The head of the 2 ← 0 band of ²⁸Si³¹P

For the ²Σ⁺ state of ²⁸Si³¹P, with electron spin ignored, let ρ = r/(2 Å) > 0 be the scaled bond length and z = 1 − 1/ρ. At rotational quantum number J, in cm⁻¹,

H_J = 0.2867(−d²/dρ² + J(J + 1)/ρ²) + V, V = 396300z² − 438000z³ − 694000z⁴ + 210000z⁵ + 20000000z⁶.

The constant B = 0.2867 belongs to the reduced mass 14.7 u. V was fitted to CCSD(T)/def2-TZVPP energies from 1.77 to 2.29 Å (rms error 3 cm⁻¹ about its unrounded minimum) and made to keep a single well outside that range; the rounded numbers define H_J.

Its eigenvalues are E(v, J), v = 0, 1, …. The R branch has lines R(J) = E(2, J + 1) − E(0, J). Find a J at which they stop rising and turn back, and prove it. All claims are about this model, not about experiment.

Bounds, including derived ones, are rounded outwards (lower ones down, upper ones up). Widths come from the rounded bounds, not all of which are printed.

An uncertified grid solution has rotational constants B₀ = 0.285928 and B₂ = 0.282815. With m = J + 1 the lines are then near 1329.44 + 0.568743m − 0.003113m², highest at J ≈ 90.3. The centrifugal term −4Dm³, with D = 0.2867²/396300 = 2.07×10⁻⁷, moves this to 87.2, and the grid's own lines peak at J = 86. A proof needs opposite signs for

R(86) − R(85) = E(2, 87) − E(2, 86) − E(0, 86) + E(0, 85),
R(87) − R(86) = E(2, 88) − E(2, 87) − E(0, 87) + E(0, 86).

Upper bounds alone decide neither. Sharp lower bounds up to v = 2 need a rough one on v = 3. Sturm's theorem gives V ≥ 314000z² on z < 1. This Kratzer potential has the exact levels 314000·(1 − g/n²), with g = 314000/0.2867 = 1095221.49 and n = v + ½ + √(g + (J + ½)²). Hence E(3, 85) ≥ 4151 (n = 1053.515112), E(3, 86) ≥ 4199.1 (n = 1053.597013), E(3, 87) ≥ 4247.9 (n = 1053.679859) and E(3, 88) ≥ 4297.1 (n = 1053.763651).

At J = 87, the 3 functions ρ^(1157 + k) exp(−1145ρ), k = 0, 1, 2, have Ritz values θ = 2513.079, 3169.077, 3818.956, rounded up. The residuals (H − θᵢ)φᵢ of the Ritz vectors have the Gram matrix

G ≈ [97.736, −26.965, −1.3394; −26.965, 383.07, −86.615; −1.3394, −86.615, 925.39].

The distances to 4247.9 are d = 1734.8, 1078.8, 428.94. Lehmann's lower bounds are the eigenvalues of the matrix form of Temple's formula,

θᵢδᵢⱼ − Gᵢⱼ/√(dᵢdⱼ) ≈ [2513.022, 0.020, 0.002; 0.020, 3168.722, 0.127; 0.002, 0.127, 3816.798],

namely E(0, 87) ≥ 2513.022, E(1, 87) ≥ 3168.721 and E(2, 87) ≥ 3816.797.

The table's first two rows take their upper bounds from ρ^1157 to ρ^1159, times exp(−1145ρ), and each later row adds one power at either end. Widths of enclosures are relative to 2B = 0.5734, the spacing of lines near the band's origin. Bounds that are not printed are kept to 7 decimals. Lehmann's times leave out optimizing the Kratzer potential and the exponents.

lower bounds | width of E(0, 87) | width of E(2, 87) | R(86) − R(85) | R(87) − R(86) | time
Kratzer | 6380% | 27900% | [−197, 197] | [−197, 197] | 300 ms
Lehmann, 3 functions | 9.9% | 377% | [−2.3, 2.3] | [−2.3, 2.3] | 20 ms
Lehmann, 5 functions | 0.0041% | 368% | [−2.2, 2.2] | [−2.2, 2.2] | 30 ms
Lehmann, 7 functions | 5.2×10⁻⁵% | 0.34% | [0.0024, 0.0065] | [−0.0045, −0.0005] | 30 ms
Lehmann, 9 functions | 1.7×10⁻⁵% | 0.017% | [0.00433, 0.00453] | [−0.00259, −0.00237] | 40 ms
Lehmann, 11 functions | 1.7×10⁻⁵% | 0.00010% | [0.0044343, 0.0044356] | [−0.0024736, −0.0024722] | 40 ms

Both signs are first decided with 7 functions. The last row gives

J | E(0, J) | E(2, J + 1) | R(J)
85 | [2415.1777708, 2415.1777709] | [3769.8260894, 3769.8260899] | [1354.6483185, 1354.6483191]
86 | [2463.8271020, 2463.8271021] | [3818.4798555, 3818.4798561] | [1354.6527534, 1354.6527541]
87 | [2513.0295592, 2513.0295593] | [3867.6798398, 3867.6798404] | [1354.6502805, 1354.6502812]

So the R branch of ²⁸Si³¹P turns back at J = 86, about 25.2 cm⁻¹ above the band's origin. The rigid estimate 90.3 is 4 lines too late, and the corrected one, 87.2, is 1 line too late.

Gaps and ratios use the printed bounds unless stated. Intermediate decimals and uncertified values are each rounded from full precision, but the formula for the lines and both estimates of J use the printed constants.